The hyperfine ground state of a colour centre with 22 nuclei

A spin 3/2, S₁, has H = Σ A S₁·I (model values, MHz) with 1 × ¹⁵N (I = 1/2, A = 50), 6 × ¹³C (I = 1/2, A = 20), 2 × ¹³C (I = 1/2, A = 15), 2 × ¹³C (I = 1/2, A = 12), 3 × ¹³C (I = 1/2, A = 8), 2 × ¹³C (I = 1/2, A = 4) and 6 × ¹³C (I = 1/2, A = −2). Bound the lowest energy E₀.

Bounds are rounded outwards (lower ones down, upper ones up), term by term in the sums for δ. Errors come from the printed bounds.

E₀ is at least the sum of the minima of H's parts, and for spins a ≤ b a dot product lies between −a(b+1) and ab. Nucleus by nucleus, E₀ ≥ −50×(1/2)×(3/2 + 1) − 6×20×(1/2)×(3/2 + 1) − 2×15×(1/2)×(3/2 + 1) − 2×12×(1/2)×(3/2 + 1) − 3×8×(1/2)×(3/2 + 1) − 2×4×(1/2)×(3/2 + 1) − 6×2×(3/2)×(1/2) = −329.

Call the groups' total spins S₂ to S₈. A star of bonds has no sign problem, so by Perron–Frobenius the ground state has each at its largest size, K = 1/2 for S₂, 6×1/2 = 3 for S₃, 2×1/2 = 1 for S₄, 2×1/2 = 1 for S₅, 3×1/2 = 3/2 for S₆, 2×1/2 = 1 for S₇ and 6×1/2 = 3 for S₈. Lieb–Mattis gives its total spin, S = |1/2 + 3 + 1 + 1 + 3/2 + 1 − 3 − 3/2| = 7/2. The collinear state gives E₀ ≤ −(3/2)×(50×1/2 + 20×3 + 15×1 + 12×1 + 8×3/2 + 4×1 + 2×3) = −201, and group by group E₀ ≥ −50×(1/2)×(3/2 + 1) − 20×(3/2)×(3 + 1) − 15×1×(3/2 + 1) − 12×1×(3/2 + 1) − 8×(3/2)×(3/2 + 1) − 4×1×(3/2 + 1) − 2×(3/2)×3 = −299.

Slice the couplings into nested layers, each with one coupling to a sum of spins S(…):
  30 S₁·S₂ ≥ −30×(1/2)×(3/2 + 1) = −37.5
  5 S₁·S(2,3) ≥ −5×(3/2)×(7/2 + 1) = −33.75
  3 S₁·S(2,3,4) ≥ −3×(3/2)×(9/2 + 1) = −24.75
  4 S₁·S(2,3,4,5) ≥ −4×(3/2)×(11/2 + 1) = −39
  4 S₁·S(2…6) ≥ −4×(3/2)×(7 + 1) = −48
  4 S₁·S(2…7) ≥ −4×(3/2)×(8 + 1) = −54
  −2 S₁·S₈ ≥ −2×(3/2)×3 = −9
So E₀ ≥ −246.

The negative couplings give at least −9, and the positive ones can be treated better. Split S₁ into 3 spins 1/2, and minimize each alone. For spin 1/2 and A > 0 the ground state has every group up and the central spin down, mixed with single flip-flops. Its energy is −ΣAK/2 − δ, where the secular equation reads δ = Σ A²K/(2ΣAK + 2δ − A). Here 2ΣAK = 256 and A²K = 50²×1/2 = 1250, 20²×3 = 1200, 15²×1 = 225, 12²×1 = 144, 8²×3/2 = 96, 4²×1 = 16. The right side falls with δ, so upper and lower bounds alternate, starting from half the largest A:
  δ ≤ 25 gives δ ≥ 1250/256 + 1200/286 + 225/291 + 144/294 + 96/298 + 16/302 ≥ 4.88 + 4.19 + 0.77 + 0.48 + 0.32 + 0.05 = 10.69
  δ ≥ 10.69 gives δ ≤ 1250/227.38 + 1200/257.38 + 225/262.38 + 144/265.38 + 96/269.38 + 16/273.38 ≤ 5.5 + 4.67 + 0.86 + 0.55 + 0.36 + 0.06 = 12
  δ ≤ 12 gives δ ≥ 1250/230 + 1200/260 + 225/265 + 144/268 + 96/272 + 16/276 ≥ 5.434 + 4.615 + 0.849 + 0.537 + 0.352 + 0.057 = 11.844
  δ ≥ 11.844 gives δ ≤ 1250/229.688 + 1200/259.688 + 225/264.688 + 144/267.688 + 96/271.688 + 16/275.688 ≤ 5.443 + 4.621 + 0.851 + 0.538 + 0.354 + 0.059 = 11.866
So E₀ ≥ −9 − 3×(256/4 + 11.866) = −236.598.

From above, couple spins of sizes a and b to c (a ⊗ b → c), step by step. In a coupled state Sᵢ acts as gᵢS(X) (projection theorem), with g = 1 at first. Joining X to Y adds the energy G times the product S(X)·S(Y), where G = Σ A gᵢgⱼ over the bonds between them:
  Align S(1,8) to 9/2: g = 1/3 for spin 3/2 and 2/3 for spin 3, inner bonds −2×4.5 = −9.
  Align S(3,4,5,6) to 13/2: g = 2/13 for spin 1, 3/13 for spin 3/2 and 6/13 for spin 3.
  S(1,8) with S₂, 9/2 ⊗ 1/2 → 4: product (20 − 24.75 − 0.75)/2 = −2.75, G = 50×(1/3) = 50/3, energy −275/6; g scales by (24.75 − 2.75)/20 = 11/10 and −1/10.
  S(1,2,8) with S(3,4,5,6), 4 ⊗ 13/2 → 5/2: product (8.75 − 20 − 48.75)/2 = −30, G = 20×(11/30)×(6/13) + 15×(2/13)×(11/30) + 12×(2/13)×(11/30) + 8×(3/13)×(11/30) = 363/65, energy −2178/13; g scales by (20 − 30)/8.75 = −8/7 and 15/7.
  S(1…6,8) with S₇, 5/2 ⊗ 1 → 7/2: product (15.75 − 8.75 − 2)/2 = 2.5, G = 4×(−44/105) = −176/105, energy −88/21.
So E₀ ≤ −9 − 275/6 − 2178/13 − 88/21 < −226.56, with S = 7/2.

Diagonalizing 2989 states certifies −233.20 ≤ E₀ ≤ −233.19 MHz. Measured from the upper end, and relative to the 32.19 that it gains below the collinear state, the errors are 298% for nuclei, 204% for groups, 40% for layers, 11% for δ and 21% for the coupled state. At total Sᶻ = 7/2, ⟨Sᶻ⟩ ≈ −1.105 for S₁, 0.372 for S₂, 2.553 for S₃, 0.868 for S₄, 0.879 for S₅, 1.342 for S₆, 0.920 for S₇ and −2.329 for S₈.